Free energy of a spin-3/2 Heisenberg cluster of five sites

Quantum spins a, b, c, d, e of size 3/2 have H = ΣJ S·S′ = a·b + b·d + b·e − 2 (c·d + c·e). With ħ and Boltzmann's constant 1, bound F = −T ln Z at T = 5.

Bounds are rounded outwards (lower ones down, upper ones up), and the gaps between them come from the printed numbers.

There are 4⁵ = 1024 states. With X = S(S + 1) = 15/4, the means mₙ of Hⁿ over them are m₁ = 0, m₂ = ΣJ²XX′/3 = (3×(15/4)² + 2×4×(15/4)²)/3 = 825/16 and, with no triangles, m₃ = −ΣJ³XX′/6 = −(3×(15/4)² − 2×8×(15/4)²)/6 = 975/32. Exact integer traces give the next ones as 1858425/256, 3000225/256, 5990627265/4096, 34227800985/8192.

Adding angular momenta, b·(a + d + e) ≥ −33/4 and −2 c·(d + e) ≥ −9, so H ≥ −69/4. Likewise b·(a + d + e) ≤ 27/4 and −2 c·(d + e) ≤ 12, so H ≤ 75/4.

Z/1024 is the mean over the spectrum of φ(x) = exp(−(1/5)x), whose derivatives alternate in sign. A Gauss, Radau or Lobatto rule replaces the spectrum by a few weighted nodes with the same first K moments. It fixes none, one or both of those two ends as nodes, and the others are the roots of an orthogonal polynomial. By Hermite's remainder it overestimates Z if it has a node at −69/4, and otherwise underestimates it.
K = 2: Radau gives (275/1862) φ(−69/4) + 0.8523 φ(275/92) ≈ 4.652 + 0.469, so F ≥ −42.825.
   Radau gives (75/86) φ(−11/4) + (11/86) φ(75/4) ≈ 1.5116 + 0.0030, so F ≤ −36.733.
K = 3: Lobatto gives 0.087364 φ(−69/4) + 0.8400 φ(5/29) + (501/6896) φ(75/4) ≈ 2.7520 + 0.8115 + 0.0017, so F ≥ −41.014.
   Gauss, from the roots of 176x² − 104x − 9075, gives 0.5206 φ(−6.891) + 0.4794 φ(7.482) ≈ 2.066 + 0.107, so F ≤ −38.537.
K = 4: Radau, from the roots of 40080x² − 263536x − 1349675, gives 0.0474091 φ(−69/4) + 0.64977 φ(−3.3819) + 0.302824 φ(9.95718) ≈ 1.49341 + 1.27793 + 0.04134, so F ≥ −39.829.
   Radau, from the roots of 1808x² + 9360x − 64547, gives 0.344973 φ(−9.10011) + 0.6166 φ(3.923) + 0.03841 φ(75/4) ≈ 2.1292 + 0.2814 + 0.0009, so F ≤ −39.058.
K = 5: Lobatto, from the roots of x² − 0.78185x − 34.673, gives 0.03282 φ(−69/4) + 0.49497 φ(−5.5104) + 0.4463 φ(6.292) + 0.02587 φ(75/4) ≈ 1.0338 + 1.4901 + 0.1268 + 0.0006, so F ≥ −39.533.
   Gauss, from the roots of x³ − 1.27846x² − 140.034x + 35.4518, gives 0.198906 φ(−11.343) + 0.631588 φ(0.25270) + 0.169506 φ(12.369) ≈ 1.923 + 0.600 + 0.014, so F ≤ −39.312.
K = 6: Radau, from the roots of x³ − 9.166x² − 88.17x + 301.1, gives 0.023366 φ(−69/4) + 0.33955 φ(−7.612) + 0.5308 φ(2.837) + 0.10631 φ(13.94) ≈ 0.736 + 1.556 + 0.301 + 0.007, so F ≥ −39.435.
   Radau, from the roots of x³ + 6.39021x² − 100.334x − 238.326, gives 0.12835 φ(−12.781) + 0.55955 φ(−2.1764) + 0.29400 φ(8.5675) + 0.018104 φ(75/4) ≈ 1.654 + 0.865 + 0.053 + 0.0004, so F ≤ −39.381.

Twenty traces took 0.3 s. Gaps are relative to −T ln 1024 − F, which is 4.75 at the last row's midpoint, and K = 11 is skipped.
K | F ≥ | F ≤ | gap
6 | −39.435 | −39.381 | 1.1%
7 | −39.414 | −39.401 | 0.27%
8 | −39.4083 | −39.4060 | 0.048%
9 | −39.40736 | −39.40695 | 0.0086%
10 | −39.407200 | −39.407135 | 0.0014%
12 | −39.4071702 | −39.4071689 | 2.7×10⁻⁵%
For the lower bound at K = 6, the bond-by-bond floor −81/4 gives −39.460, and the floor −17.02 from a certified diagonalization gives −39.433.

The susceptibility has χT = tr M²e^(−H/T)/Z, with M = ΣSᶻ. The same rules bound that trace, on the spectrum weighted by M², and it is divided by the opposite bound on Z. The mean of M² over all states is ΣX/3 = 25/4, that of M²H is (2/9)ΣJXX′ = −25/8, and higher powers of H give 21025/64, 985/64, 48911825/1024, 128759345/2048. With K = 12:
T | F ≥ | F ≤ | χT ≥ | χT ≤
20 | −139.903 | −139.902 | 6.407 | 6.408
10 | −71.815 | −71.814 | 6.549 | 6.550
5 | −39.408 | −39.407 | 6.737 | 6.738
5/2 | −25.505 | −25.503 | 6.946 | 6.951
5/4 | −20.40 | −20.34 | 7.13 | 7.74